Glauber dynamics of the Ising antiferromagnet on the star lattice 3.12.12

Every site of the star lattice 3.12.12 (each site has 2 triangle bonds and 1 linking bond) has a spin + or −. A configuration's weight has a factor 2/5 per bond with equal spins. At rate 1 each site is redrawn given the rest. Bound the generator's least nonzero decay rate Δ, for all large periodic systems whose sides are multiples of 6 cells.

All bounds and ranges are rounded outwards (lower limits down, upper ones up). The percentage width comes from the printed bounds.

Dobrushin's bound. A one-site difference between two coupled copies heals at rate 1. It spreads to a neighbour no faster than its influence, the total variation by which it changes that neighbour's law. So Δ ≥ 1 − Σ influence. Throughout, outside neighbours are treated as independent, even if shared or adjacent, which only adds cases. A site's law, as one neighbour (the partner) changes, with one row for each value of its odds:
other neighbours | odds +:− without the partner | P(+) if the partner is +, − | influence
triangle bond:
triangle +, linking + | 4:25 | 8/133, 2/7 | 30/133
triangle +, linking − | 1:1 | 2/7, 5/7 | 3/7
triangle −, linking − | 25:4 | 5/7, 125/133 | 30/133
linking bond:
triangle ++ | 4:25 | 8/133, 2/7 | 30/133
triangle +− | 1:1 | 2/7, 5/7 | 3/7
triangle −− | 25:4 | 5/7, 125/133 | 30/133
Here 1 − (2·3/7 + 1·3/7) is −2/7, so it fails.

Pairs. Minus the generator is a sum H of projectors hₓ = 1 − (conditional average over site x), which commute unless adjacent, so H² ≥ H + Σ{h,h′} over bonds. Also {h,h′} ≥ −c(h + h′), with c the two sites' maximal correlation given the rest. The largest distinct values:
bond | their odds without each other | joint weights | c²
triangle | 1:1, 1:1 | [[2,5], [5,2]] | 21²/(7·7·7·7) = 9/49
linking | 1:1, 1:1 | [[2,5], [5,2]] | 21²/(7·7·7·7) = 9/49
So the largest c on each bond equals the largest influence, and this gains nothing on Dobrushin.

Clusters. A semidefinite program shares the products in H² among the bonds and the connected sets of k sites, so that each set's Σb{h,h′} + Σah is ≥ 0 for every boundary. Then Δ ≥ 1 − Σa, summed over the sets that contain a site.
k | shapes | boundary cases | Δ ≥ (each a constant) | Δ ≥ (each a depends on the neighbours) | unknowns in the latter | seconds
2 | 2 | 12 | fails (≈ −0.29) | fails (≈ −0.072) | 12 | 0.02
3 | 2 | 34 | 0.212 | 0.281 | 42 | 0.08
4 | 3 | 63 | 0.268 | 0.308 | 72 | 0.5
5 | 3 | 114 | 0.290 | 0.311 | 119 | 4
Without the positive products of non-neighbours, k = 5 gives 0.298.

Upper bound. Δ ≤ ⟨H²⟩/⟨H⟩ for any test function. Take Σεₓuₓ, with u = 1, −1 on +, − and ε having phases in multiples of π/3 whose differences have mean cosine −1/2 on triangle bonds and −1 on linking bonds (averaging over the pattern's symmetric images gives every such bond that mean). With dₓ = hₓuₓ, the ratio is 1 + 2Σ_bonds Re(ε*ε′)⟨dd′⟩/Σ_sites |ε|²⟨d²⟩. Each average lies between its extremes over all boundary conditions of a surrounding patch:
patch | ⟨d²⟩ | ⟨dd′⟩ triangle | ⟨dd′⟩ linking | Δ ≤
6 sites (0.01 s) | 0.602 to 0.717 | 0.193 to 0.238 | 0.207 to 0.262 | 0.443
10 sites (0.02 s) | 0.656 to 0.687 | 0.2 to 0.213 | 0.222 to 0.251 | 0.386
14 sites (0.03 s) | 0.668 to 0.677 | 0.203 to 0.208 | 0.23 to 0.246 | 0.361
20 sites (0.6 s) | 0.671 to 0.676 | 0.204 to 0.207 | 0.237 to 0.24 | 0.348
Per cell, the last is 1 + (−6·0.204 − 6·0.237)/(6·0.676). So 0.311 ≤ Δ ≤ 0.348, a width of 11% of the upper bound.